20 particles with the logarithmic repulsion −ln r in a periodic 2D cell

20 identical classical particles lie in a periodic cell of area 20, which is a square. They and their images interact by v(r) = −ln r, in a uniform neutralizing background. Enclose e₀, the least value of the energy per particle e.

Bounds, including those on the frustration, are rounded outwards (lower ones down, upper ones up). Gaps come from the printed bounds.

The edges are 4.472, 4.472, and the wave exp(2πik·x) with indices (n₁ n₂) has k² = q/20, where q = n₁² + n₂². Take Ewald's split v = s + w with s = ½E₁(πr²), and let a hat denote the Fourier transform. Then e = b + ½ Σ s(r) + ½ Σ m ŵ(k). The first sum is over a particle's partners and images, averaged over particles, and the second over k ≠ 0, with m = |Σ exp(2πik·x)|²/400. The constant is b = [−ŝ(0) − w(0)]/2 = −0.680486. Both sums are nonnegative, so e₀ ≥ −0.6805.

A Bravais lattice fits if its reciprocal basis has integer indices with determinant ±20. The best found are:
basis | q | first three r (partners) | ½ Σ s | ½ Σ m ŵ | e, at most
(2 −4) (3 4) | 20, 25 | 1 (2), 1.118 (4), 1.803 (4) | 0.009586 | 0.011899 | −0.65900
(2 4) (4 −2) | 20, 20 | 1 (4), 1.414 (4), 2 (4) | 0.01117 | 0.01405 | −0.65526
(1 4) (5 0) | 17, 25 | 0.922 (2), 1.118 (2), 1.265 (2) | 0.01261 | 0.01614 | −0.65173
(4 0) (2 5) | 16, 29 | 0.894 (2), 1.204 (4), 1.746 (4) | 0.0142 | 0.0184 | −0.6478
None of 304 numerical descents beats the first.

Following Delsarte and Yudin, move a function g(x) = Σ g_k cos(2πk·x)/20 from the first sum to the second. Both stay nonnegative if g lies below s summed over images and g_k ≥ −ŵ(k), and the bound rises by [g₀ − g(0)]/2. Linear programs find g, and Taylor bounds on boxes prove the inequality. Gaps are relative to the 0.0215 between b and the upper bound. Unused waves have g_k = 0, so their ½ Σ m ŵ is dropped, which is listed for the best trial on the same scale. The relaxed (dual) optimum can give an unused wave an impossible m ≤ −0.002, and the first with k² < 5.5 is named.
q up to | waves | lower bound | gap | dropped | violated | seconds
5 | 20 | −0.6780 | 88% | 55% | m(2 2) = −0.73 | 0.1
13 | 44 | −0.6718 | 60% | 55% | m(4 1) = −0.12 | 0.2
20 | 68 | −0.66791 | 41% | 23% | m(5 2) = −0.11 | 0.2
41 | 136 | −0.66005 | 4.9% | under 0.1% | m(6 3) = −0.28 | 0.3
65 | 212 | −0.65963 | 2.9% | under 0.1% | m(9 0) = −0.026 | 0.5
100 | 316 | −0.65962 | 2.9% | under 0.1% | m(10 2) = −0.15 | 0.7
So −0.65962 ≤ e₀ ≤ −0.65900.

Some waves of the best certificate, with m averaged over those related by symmetry (uncertified; 0 means zero within the solvers' tolerance):
indices | number | q | k | ŵ | ŵ + g_k | m, relaxed | m, trial
(1 0) | 4 | 1 | 0.224 | 2.72 | 2.72 | 0 | 0
(1 1) | 4 | 2 | 0.316 | 1.16 | 1.15 | 0 | 0
(2 0) | 4 | 4 | 0.447 | 0.425 | 0.410 | 0 | 0
(2 1) | 8 | 5 | 0.500 | 0.290 | 0.274 | 0 | 0
(2 2) | 4 | 8 | 0.632 | 0.113 | 0.0953 | 0 | 0
(3 0) | 4 | 9 | 0.671 | 0.0860 | 0.0685 | 0 | 0
(3 1) | 8 | 10 | 0.707 | 0.0662 | 0.0489 | 0 | 0
(3 2) | 8 | 13 | 0.806 | 0.0318 | 0.0172 | 0 | 0
(4 0) | 4 | 16 | 0.894 | 0.0161 | 0.00494 | 0 | 0
(4 1) | 8 | 17 | 0.922 | 0.0130 | 0.00275 | 0 | 0
(3 3) | 4 | 18 | 0.949 | 0.0105 | 0.0015 | 0 | 0
(4 2) | 8 | 20 | 1.000 | 0.00688 | 0 | 0.23 | 0.25
(4 3) | 8 | 25 | 1.118 | 0.00251 | 0 | 0.25 | 0.25
(5 0) | 4 | 25 | 1.118 | 0.00251 | 0 | 0.38 | 0.50
(5 1) | 8 | 26 | 1.140 | 0.00206 | 0 | 0.098 | 0
(5 2) | 8 | 29 | 1.204 | 0.00115 | 0.00039 | 0 | 0
(4 4) | 4 | 32 | 1.265 | 0.000653 | 0.0011 | 0 | 0
(5 3) | 8 | 34 | 1.304 | 0.000449 | 0.0011 | 0 | 0
Over all waves, and from unrounded values, the trial's ½ Σ (ŵ + g_k) m is under 1% of the gap, and its pairs' s − g is the rest.

The infinite triangular crystal has e = −0.660559. This cell provably frustrates it, by between 0.00093 and 0.0016 per particle.